The transverse-field Ising model on a 9-site fragment of the face-centred cubic lattice, at Γ = 2

With Pauli matrices on 9 sites, H = C − Γ Σ Xᵢ and C = Σ J ZᵢZⱼ over 15 bonds:
J = 1 on 1–2, 1–3, 1–5, 1–6, 1–7, 2–4, 2–5, 2–7, 3–6, 3–7, 3–8, 5–7, 5–9, 6–7, 6–8
Bound the lowest energy E₀.

Bounds are rounded outwards (lower ones down, upper ones up), and the values g(b) are rounded down before they are summed. Errors come from the printed bounds.

C is least, −9, in 2 configurations, such as {2,3,5,6} down, which frustrates 1–7, 2–5, 3–6. So −9 − 9×2 = −27 ≤ E₀ ≤ −18, the energy with every X = 1. Give each site half of its bonds' energy, of size at most ½Σ|J|. Xᵢ anticommutes with that, so E₀ ≥ −2×√(2² + 0.5²) − √(2² + 1²) − 4×√(2² + 2²) − 2×√(2² + 2.5²) ≥ −24.077. That ignores frustration. Sharing out only 0.8C, and bounding the rest by C's minimum, E₀ ≥ −0.2×9 − 2×√(2² + 0.4²) − √(2² + 0.8²) − 4×√(2² + 1.6²) − 2×√(2² + 2²) ≥ −23.936.

No off-diagonal element is positive, so E₀ ≥ min Hψ/ψ over configurations, for any ψ > 0 (Barta). Take ψ = r^(C/2) with r = 0.821. If flipping site i raises C by 2bᵢ, then Hψ/ψ = Σ g(bᵢ) with g(b) = −b/2 − 2×0.821ᵇ, which is at least −3.247 at b = 5, −2.909 at 4, −2.607 at 3, −2.349 at 2, −2.142 at 1, −2 at 0, −1.937 at −1, −1.968 at −2, −2.115 at −3, −2.403 at −4, −2.862 at −5. The worst configuration at each value of C:
C | configurations | down spins of the worst | Hψ/ψ
−9 | 2 | {2,3,5,6} | 2g(3) + 5g(2) + 2g(1) ≥ −21.243
−7 | 8 | {2…6} | 2g(3) + 4g(2) + g(1) + g(0) + g(−1) ≥ −20.689
−5 | 44 | {2,3,6} | g(4) + 3g(2) + 3g(1) + g(−1) + g(−2) ≥ −20.287
−3 | 116 | {1,2,3,5,6} | g(5) + g(2) + 2g(1) + 4g(0) + g(−3) ≥ −19.995
−1 | 134 | {1…6} | g(5) + g(2) + g(1) + 3g(0) + g(−1) + g(−2) + g(−3) ≥ −19.758
1 | 80 | {1,3…7} | g(4) + g(2) + 2g(1) + g(0) + 2g(−2) + 2g(−3) ≥ −19.708
3 | 48 | {2,5} | 2g(2) + 2g(1) + 2g(−1) + g(−2) + 2g(−4) ≥ −19.63
5 | 40 | {4,5} | g(4) + 2g(1) + g(0) + g(−2) + 2g(−3) + 2g(−4) ≥ −20.197
7 | 22 | {1,2,3,5,6,7} | g(2) + 2g(1) + 4g(−2) + 2g(−5) ≥ −20.229
9 | 8 | {1…7} | g(2) + g(1) + g(−1) + 3g(−2) + g(−4) + 2g(−5) ≥ −20.459
11 | 4 | {1,2,3,5,6,7,8} | 2g(1) + 3g(−2) + 2g(−4) + 2g(−5) ≥ −20.718
13 | 4 | {4} | g(1) + g(−1) + 2g(−2) + 3g(−4) + 2g(−5) ≥ −20.948
15 | 2 | {} | 2g(−1) + g(−2) + 4g(−4) + 2g(−5) ≥ −21.178
So Barta's bound is E₀ ≥ −21.243.

The eigenvector certifies −19.41797 ≤ E₀ ≤ −19.41796. It has mean X ≈ 0.93, and weight ≈ 0.036 on the 2 minima of C. Optimized Barta and Rayleigh bounds, with sizes counted after symmetry, and errors from that upper end relative to the 1.41796 that it gains below −18:
  log ψ ∝ C (1 parameter): −21.229 (128%) and −19.370 (3.4%)
  a weight per bond (7 parameters): −20.096 (48%) and −19.392 (1.8%)
  + ZᵢZⱼ at distance 2 (11 parameters): −19.633 (15%) and −19.4160 (0.14%)
  + all ZᵢZⱼ (15 parameters): −19.558 (9.9%) and −19.41750 (0.032%)
  + any function of each bᵢ (22 parameters): −19.451 (2.3%) and −19.41790 (<0.01%)
Minimizing ⟨H⟩ subject only to ⟨O†O⟩ ≥ 0 needs no enumeration. It gives −19.489 (5.0%; 50 moments) with O spanned by 1 and single Paulis, −19.489 (5.0%; 98 moments) with bond ZZ too and −19.4191 (0.080%; 444 moments, 0.3 s) with all bond strings.

The two simple lower bounds at other fields, each retuned, with wC shared out among the sites and the rest bounded by C's minimum:
Γ | w | anticommutation ≥ | r | Barta ≥ | E₀ ≤
0.25 | 0.1 | −10.87 | 0.54 | −9.72 | −9.16
1 | 0.4 | −16.47 | 0.727 | −13.87 | −11.77
3 | 1 | −31.48 | 0.867 | −29.40 | −28.00
10 | 1 | −91.49 | 0.9533 | −90.84 | −90.34